Conserved strings in six Pauli strings on five qubits

Each site has a spin ½ with Pauli matrices X, Y, Z, and a string is a product of these. Find the lowest eigenvalue E₀, and the next, of
  (a) H = −X₁ + 2Y₁ + 2Y₃ − 2X₄ − 2Y₁Z₅ − 2X₂X₃Z₄
  (b) H = 2X₁ + Y₁ + Y₃ − 2X₄ + 2Y₁Z₅ − 2X₂X₃Z₄
  (c) H = X₁ − 2Y₁ − 2Y₃ + 2X₄ − 3Y₁Z₅ + 3X₂X₃Z₄
  (d) H = 2X₁ + 3Y₁ − 3Y₃ + 3X₄ − Y₁Z₅ − 3X₂X₃Z₄

Lower bounds are rounded down. Percentages come from the rounded numbers as printed.

(a) A sum Σ aP of mutually anticommuting strings squares to Σ a², so it is at least −√(Σ a²). Splitting the terms into such groups,
  −X₁ + 2Y₁ ≥ −√(1 + 4) = −√5
  −2X₄ − 2X₂X₃Z₄ ≥ −√(4 + 4) = −2√2
  2Y₃ − 2Y₁Z₅ ≥ −4 (term by term)
and E₀ ≥ −4 − 2√2 − √5 ≥ −9.0645.

The independent strings q₁ = Z₅ and q₂ = Y₃X₄ commute with each other and with every term, so each can be set to ±1. Since Y₁Z₅ = q₁·Y₁, X₄ = q₂·Y₃,
  H = −X₁ + (2 − 2q₁)Y₁ + (2 − 2q₂)Y₃ − 2X₂X₃Z₄.
Here X₁ and Y₁ anticommute, and Y₃ and X₂X₃Z₄ anticommute, while the two groups commute. In a sector both groups and their product are traceless, so each gives a square root with either sign.

Each row is a sector. Its lowest level is the constant, if any, minus the length of each vector of coefficients.
q₁ q₂ | coefficients of X₁, Y₁ | coefficients of Y₃, X₂X₃Z₄ | lowest level
+ + | (−1, 0) | (0, −2) | −3
+ − | (−1, 0) | (4, −2) | −1 − 2√5 ≈ −5.472
− + | (−1, 4) | (0, −2) | −2 − √17 ≈ −6.123
− − | (−1, 4) | (4, −2) | −2√5 − √17 ≈ −8.595

Each choice of the q's and of the roots' signs holds two states. So E₀ = −2√5 − √17 ≈ −8.5952, with two states. The next level is −2 − √17, and the gap is −2 + 2√5 ≈ 2.4721. The first bound was 5.5% too low.

(b) Grouping the terms,
  2X₁ + 2Y₁Z₅ ≥ −√(4 + 4) = −2√2
  −2X₄ − 2X₂X₃Z₄ ≥ −√(4 + 4) = −2√2
  Y₁ + Y₃ ≥ −2 (term by term)
and E₀ ≥ −2 − 4√2 ≥ −7.6569.

As before,
  H = 2X₁ + (1 + 2q₁)Y₁ + (1 − 2q₂)Y₃ − 2X₂X₃Z₄.

q₁ q₂ | coefficients of X₁, Y₁ | coefficients of Y₃, X₂X₃Z₄ | lowest level
+ + | (2, 3) | (−1, −2) | −√5 − √13 ≈ −5.842
+ − | (2, 3) | (3, −2) | −2√13 ≈ −7.211
− + | (2, −1) | (−1, −2) | −2√5 ≈ −4.472
− − | (2, −1) | (3, −2) | −√5 − √13 ≈ −5.842

Each choice of the q's and of the roots' signs holds two states. So E₀ = −2√13 ≈ −7.2111, with two states. The next level is −√5 − √13, and the gap is −√5 + √13 ≈ 1.3695. The first bound was 6.2% too low.

(c) Grouping the terms,
  X₁ − 3Y₁Z₅ ≥ −√(1 + 9) = −√10
  2X₄ + 3X₂X₃Z₄ ≥ −√(4 + 9) = −√13
  −2Y₁ − 2Y₃ ≥ −4 (term by term)
and E₀ ≥ −4 − √10 − √13 ≥ −10.7679.

As before,
  H = X₁ + (−2 − 3q₁)Y₁ + (−2 + 2q₂)Y₃ + 3X₂X₃Z₄.

q₁ q₂ | coefficients of X₁, Y₁ | coefficients of Y₃, X₂X₃Z₄ | lowest level
+ + | (1, −5) | (0, 3) | −3 − √26 ≈ −8.099
+ − | (1, −5) | (−4, 3) | −5 − √26 ≈ −10.099
− + | (1, 1) | (0, 3) | −3 − √2 ≈ −4.414
− − | (1, 1) | (−4, 3) | −5 − √2 ≈ −6.414

Each choice of the q's and of the roots' signs holds two states. So E₀ = −5 − √26 ≈ −10.0990, with two states. The next level is −3 − √26, and the gap is 2. The first bound was 6.6% too low.

(d) Grouping the terms,
  2X₁ + 3Y₁ ≥ −√(4 + 9) = −√13
  3X₄ − 3X₂X₃Z₄ ≥ −√(9 + 9) = −3√2
  −3Y₃ − Y₁Z₅ ≥ −4 (term by term)
and E₀ ≥ −4 − 3√2 − √13 ≥ −11.8482.

As before,
  H = 2X₁ + (3 − q₁)Y₁ + (−3 + 3q₂)Y₃ − 3X₂X₃Z₄.

q₁ q₂ | coefficients of X₁, Y₁ | coefficients of Y₃, X₂X₃Z₄ | lowest level
+ + | (2, 2) | (0, −3) | −3 − 2√2 ≈ −5.828
+ − | (2, 2) | (−6, −3) | −2√2 − 3√5 ≈ −9.537
− + | (2, 4) | (0, −3) | −3 − 2√5 ≈ −7.472
− − | (2, 4) | (−6, −3) | −5√5 ≈ −11.180

Each choice of the q's and of the roots' signs holds two states. So E₀ = −5√5 ≈ −11.1803, with two states. The next level is −2√2 − 3√5, and the gap is −2√2 + 2√5 ≈ 1.6437. The first bound was 6.0% too low.